Density-matrix bounds for ClCC⁻ as the C1–C2 bond stretches, (8e, 8o)

The model geometry is linear, with these bond lengths in Å: C1–C2 1.25; C2–Cl 1.70. From there C1–C2 is set to r = 1.1, 1.25, 1.5, 1.8, 2.1, 2.5 and 3.1 Å, the pieces moving rigidly. At each point H is the Coulomb Hamiltonian of 8 electrons in the 8 natural orbitals of a ¹A₁ CASSCF/cc-pVDZ solution, with 11 inner orbitals (7 a₁, 2 b₁, 2 b₂) kept full. This finite model is defined by its integrals in double precision, and its lower bounds say nothing about the continuum.

Orbitals at 1.25 Å (C2v labels; main atomic weights):
1 (a₁): σ(C1–C2); C1 2p 46%, C2 2p 26%
2 (a₁): σ(C2–Cl); Cl 3p 54%, C2 2s 27%
3 (b₁), 4 (b₂): π(C1–C2); C2 2p 58%, C1 2p 41%
5 (b₁), 6 (b₂): π*(C1–C2); C1 2p 56%, C2 2p 40%
7 (a₁): σ*(C1–C2, C2–Cl); C2 2s 43%, Cl 3p 26%
8 (a₁): σ*(C1–C2, C2–Cl); C2 2p 38%, C1 2s 19%, C1 2p 19%

E(r) is H's lowest singlet eigenvalue, in millihartree (mEh) from −535.121 hartree. The correlation energy will mean its depth below the restricted Hartree–Fock solution of H that is reached from Φ, the closed-shell determinant of these orbitals with most weight in that state. How do the lower bounds hold up along this path, and do MP2 or coupled cluster fall below them?

Energy bounds are rounded outwards (lower ones down, upper ones up), and MP2, CCSD and CCSD(T) energies towards E. The bounds' gaps, and the percentages that follow, come from the printed numbers.

⟨H⟩ is linear in the one- and two-electron density matrices (the moments), so its minimum under conditions that every state obeys is a lower bound, here certified in interval arithmetic. The minimizing moments are called the optimum. With annihilators a, occupations n = a†a and their total N, ⟨B†B⟩ ≥ 0 for any linear combination B of monomials aa (D), a†a† (Q) or a†a (G). For aaa (T1) or a†aa (T2), the three-electron terms cancel in ⟨B†B + BB†⟩ ≥ 0. The moments are spin-invariant, and obey the sum rules ⟨X(N − 8)⟩ = ⟨XS_z⟩ = 0 for X = 1 or a†a.

Full CI gives the trial state Ψ (¹A₁), which is numerically exact, so the gaps below are the lower bounds' own slack.
r | natural occupations | weight of Φ | correlation energy | E ≤
1.1 Å | 1.99 1.98 1.96 1.96 0.04 0.04 0.03 0.01 | 0.94 | 106 | −66.293
1.25 Å | 1.98 1.97 1.94 1.94 0.06 0.06 0.03 0.01 | 0.92 | 125 | −124.911
1.5 Å | 1.98 1.96 1.90 1.90 0.10 0.10 0.05 0.02 | 0.87 | 163 | −79.789
1.8 Å | 1.98 1.92 1.78 1.78 0.22 0.22 0.08 0.02 | 0.76 | 214 | 15.73
2.1 Å | 1.98 1.90 1.56 1.56 0.44 0.44 0.10 0.02 | 0.57 | 219 | 82.80
2.5 Å | 1.98 1.91 1.29 1.29 0.71 0.71 0.08 0.02 | 0.36 | 208 | 128.50
3.1 Å | 1.98 1.96 1.11 1.11 0.89 0.89 0.04 0.02 | 0.24 | 197 | 156.76

Lower bounds, with each gap as a share of the correlation energy:
r | DQ | DQG | DQG+T1 | DQG+T1+T2
1.1 Å | −601 (504%) | −76.38 (9.5%) | −69.93 (3.4%) | −66.759 (0.44%)
1.25 Å | −803 (542%) | −137.48 (10%) | −129.99 (4.1%) | −125.692 (0.62%)
1.5 Å | −1051 (596%) | −98.05 (11%) | −88.36 (5.3%) | −81.545 (1.1%)
1.8 Å | −1415 (669%) | −9.4 (12%) | 2.53 (6.2%) | 11.98 (1.8%)
2.1 Å | −1559 (750%) | 54.9 (13%) | 68.68 (6.4%) | 77.77 (2.3%)
2.5 Å | −1586 (824%) | 102.4 (13%) | 117.24 (5.4%) | 125.54 (1.4%)
3.1 Å | −1183 (680%) | 139.79 (8.6%) | 149.60 (3.6%) | 154.41 (1.2%)
mean seconds | 0.06 | 0.1 | 0.2 | 1.4

Next is the DQG optimum, uncertified. An eigenvalue is the least value of a condition's mean square over B with coefficients of norm 1 (– if above −10⁻⁵).
r | DQG gap | largest difference from Ψ's occupations | T1 eigenvalue | T2 eigenvalue | gap closed by T1
1.1 Å | 10.087 | 0.0057 | −0.0051 | −0.0068 | 64%
1.25 Å | 12.569 | 0.0083 | −0.0071 | −0.010 | 60%
1.5 Å | 18.261 | 0.015 | −0.011 | −0.015 | 53%
1.8 Å | 25.13 | 0.017 | −0.021 | −0.027 | 47%
2.1 Å | 27.9 | 0.029 | −0.028 | −0.041 | 49%
2.5 Å | 26.1 | 0.067 | −0.025 | −0.045 | 57%
3.1 Å | 16.97 | 0.077 | −0.031 | −0.062 | 58%

At 1.25 Å, Ψ has the leading weights |22220000⟩ 0.922, |22111100⟩ 0.016, |22022000⟩ 0.013 (digits are occupations of that point's natural orbitals, in order). The DQG optimum violates T2, for example on orbitals 1 [σ(C1–C2)], 2 [σ(C2–Cl)] and 7, 8 [σ*(C1–C2, C2–Cl)]. Take B₁ = a†₂↑a₇↑a₁↑ and B₂ = a†₂↑a₈↑a₁↑ (braces are anticommutators).
rounded mean of | Ψ | DQG
{B₁†, B₁} = n₁↑(1−n₂↑)n₇↑ + (1−n₁↑)n₂↑(1−n₇↑) = n₂↑ − n₁↑n₂↑ + n₁↑n₇↑ − n₂↑n₇↑ | 0.0143 | 0.0098
{B₂†, B₂} = n₁↑(1−n₂↑)n₈↑ + (1−n₁↑)n₂↑(1−n₈↑) | 0.0075 | 0.0029
{B₁†, B₂} = [n₁↑(1−n₂↑) − (1−n₁↑)n₂↑]a†₇↑a₈↑ = (n₁↑ − n₂↑)a†₇↑a₈↑ | 0.0066 | 0.0065
In the last column the cross term's size exceeds the Cauchy–Schwarz limit √(0.0098×0.0029) = 0.0053. For B = B₁ − 2B₂, ⟨B†B + BB†⟩ = 0.0098 + 4×0.0029 − 4×0.0065 = −0.0046, against 0.0179 in Ψ. Alone, this 2×2 block gives E ≥ −137.44, closing 0.3% of the gap.

That optimum also violates T1, for example on orbitals 2 [σ(C2–Cl)], 3 [π(C1–C2)] and 5 [π*(C1–C2)]. Take B₁ = a₅↑a₂↓a₂↑ and B₂ = a₅↑a₃↓a₃↑.
rounded mean of | Ψ | DQG
{B₁†, B₁} = n₂↑n₂↓n₅↑ + (1−n₂↑)(1−n₂↓)(1−n₅↑) = 1 − n₂↑ − n₂↓ − n₅↑ + n₂↑n₂↓ + n₂↑n₅↑ + n₂↓n₅↑ | 0.0330 | 0.0324
{B₂†, B₂} = n₃↑n₃↓n₅↑ + (1−n₃↑)(1−n₃↓)(1−n₅↑) | 0.0014 | 0.0000
{B₁†, B₂} = [n₅↑ + (1−n₅↑)]a†₂↑a†₂↓a₃↓a₃↑ = a†₂↑a†₂↓a₃↓a₃↑ | 0.0032 | 0.0057
In the last column B₂ has a mean square of about zero, which by Cauchy–Schwarz leaves no room for such a cross term. For B = B₁ − 4B₂, ⟨B†B + BB†⟩ = 0.0324 + 16×0.0000 − 8×0.0057 = −0.0132, against 0.0298 in Ψ. Alone, this 2×2 block gains next to nothing.

At 2.1 Å, where the DQG gap is largest in mEh, Ψ has the leading weights |22220000⟩ 0.571, |22022000⟩ 0.103, |22200200⟩ 0.103. The DQG optimum violates T1, for example on orbitals 2 [σ(C1–C2)], 3, 4 [π(C1–C2)], 6 [π*(C1–C2)] and 7 [σ*(C1–C2)]. Take B₁ = a₆↓a₃↑a₂↑ and B₂ = a₇↓a₄↑a₃↑.
rounded mean of | Ψ | DQG
{B₁†, B₁} = n₂↑n₃↑n₆↓ + (1−n₂↑)(1−n₃↑)(1−n₆↓) = 1 − n₂↑ − n₃↑ − n₆↓ + n₂↑n₃↑ + n₂↑n₆↓ + n₃↑n₆↓ | 0.147 | 0.176
{B₂†, B₂} = n₃↑n₄↑n₇↓ + (1−n₃↑)(1−n₄↑)(1−n₇↓) | 0.057 | 0.002
{B₁†, B₂} = −[n₃↑ + (1−n₃↑)]a†₂↑a†₆↓a₇↓a₄↑ = −a†₂↑a†₆↓a₇↓a₄↑ | −0.050 | −0.043
In the last column the cross term's size exceeds the Cauchy–Schwarz limit √(0.176×0.002) = 0.019. For B = B₁ + 3B₂, ⟨B†B + BB†⟩ = 0.176 + 9×0.002 − 6×0.043 = −0.064, against 0.360 in Ψ. Alone, this 2×2 block gains next to nothing.

That optimum also violates T2, for example on orbitals 5, 6 [π*(C1–C2)] and 7 [σ*(C1–C2)]. Take B₁ = a†₅↓a₇↑a₆↑ and B₂ = a†₇↓a₆↑a₅↑.
rounded mean of | Ψ | DQG
{B₁†, B₁} = (1−n₅↓)n₆↑n₇↑ + n₅↓(1−n₆↑)(1−n₇↑) = n₅↓ − n₅↓n₆↑ − n₅↓n₇↑ + n₆↑n₇↑ | 0.110 | 0.128
{B₂†, B₂} = n₅↑n₆↑(1−n₇↓) + (1−n₅↑)(1−n₆↑)n₇↓ | 0.046 | 0.001
{B₁†, B₂} = [n₆↑ + (1−n₆↑)]a†₇↑a†₇↓a₅↓a₅↑ = a†₇↑a†₇↓a₅↓a₅↑ | 0.015 | 0.038
In the last column the cross term's size exceeds the Cauchy–Schwarz limit √(0.128×0.001) = 0.011. For B = B₁ − 3B₂, ⟨B†B + BB†⟩ = 0.128 + 9×0.001 − 6×0.038 = −0.091, against 0.434 in Ψ. Alone, this 2×2 block gains next to nothing.

At 3.1 Å, Ψ has the leading weights |22220000⟩ 0.242, |22111100⟩ 0.230, |22022000⟩ 0.177. The DQG optimum violates T2, for example on orbitals 3, 4 [π(C1–C2)] and 5, 6 [π*(C1–C2)]. Take B₁ = a†₃↓a₄↓a₄↑, B₂ = a†₃↓a₆↓a₆↑ and B₃ = a†₅↓a₆↑a₄↓.
rounded mean of | Ψ | DQG
{B₁†, B₁} = (1−n₃↓)n₄↑n₄↓ + n₃↓(1−n₄↑)(1−n₄↓) = n₃↓ − n₃↓n₄↑ − n₃↓n₄↓ + n₄↑n₄↓ | 0.366 | 0.449
{B₂†, B₂} = (1−n₃↓)n₆↑n₆↓ + n₃↓(1−n₆↑)(1−n₆↓) | 0.389 | 0.302
{B₃†, B₃} = n₄↓(1−n₅↓)n₆↑ + (1−n₄↓)n₅↓(1−n₆↑) | 0.039 | 0.017
{B₁†, B₂} = [(1−n₃↓) + n₃↓]a†₄↑a†₄↓a₆↓a₆↑ = a†₄↑a†₄↓a₆↓a₆↑ | −0.373 | −0.343
{B₁†, B₃} = −[n₄↓ + (1−n₄↓)]a†₄↑a†₅↓a₆↑a₃↓ = −a†₄↑a†₅↓a₆↑a₃↓ | 0.117 | 0.072
{B₂†, B₃} = [n₆↑ + (1−n₆↑)]a†₅↓a†₆↓a₄↓a₃↓ = a†₅↓a†₆↓a₄↓a₃↓ | −0.119 | −0.014
For B = B₁ + B₂ − B₃, the last column gives ⟨B†B + BB†⟩ = 0.449 + 0.302 + 0.017 − 2×0.343 − 2×0.072 + 2×0.014 = −0.034, against 0.052 in Ψ. Alone, this 3×3 block, the better of two tried, gives E ≥ 139.84, closing 0.3% of the gap.

MP2, CCSD (iterated from the CISD amplitudes) and CCSD(T) are floating-point values for the same H, on the restricted Hartree–Fock solution that Φ relaxes to. A value below a lower bound is marked with the first rung that shows it. A – means that the method was not run, the reference being too poor, or did not converge. A ? means that the printed bounds do not decide. Unmarked values lie above E.
r | HOMO–LUMO gap (hartree) | MP2 | CCSD | CCSD(T)
1.1 Å | 0.75 | −54.3 | −65.47 | −65.70
1.25 Å | 0.69 | −114.7 | −123.42 | −123.77
1.5 Å | 0.56 | −77.7 | −76.1 | −76.9
1.8 Å | 0.43 | 51.7 | 23.1 | 14.31 ?
2.1 Å | 0.39 | 240.7 | 90.7 | 10.2 < DQG
2.5 Å | 0.32 | 301.2 | – | –
3.1 Å | 0.27 | 327.6 | – | –
CCSD(T) is below this H's exact energy at 2.1 Å, by at least 77.77 − 10.2 = 67.57 mEh (31% of the correlation energy).

One point's lower bound and another's upper bound enclose E(3.1 Å) − E(1.25 Å), which the trial energies put at 281.671.
conditions | at least | at most | width over that
DQG | 139.79 − (−124.911) = 264.701 | 156.76 − (−137.48) = 294.24 | 10%
DQG+T1 | 149.60 − (−124.911) = 274.511 | 156.76 − (−129.99) = 286.75 | 4.3%
DQG+T1+T2 | 154.41 − (−124.911) = 279.321 | 156.76 − (−125.692) = 282.452 | 1.1%
DQG proves that 1.25 Å is the lowest of these points in this orbital space, whereas DQ cannot rule out 1.1 Å, 1.5 Å, 1.8 Å, 2.1 Å, 2.5 Å or 3.1 Å.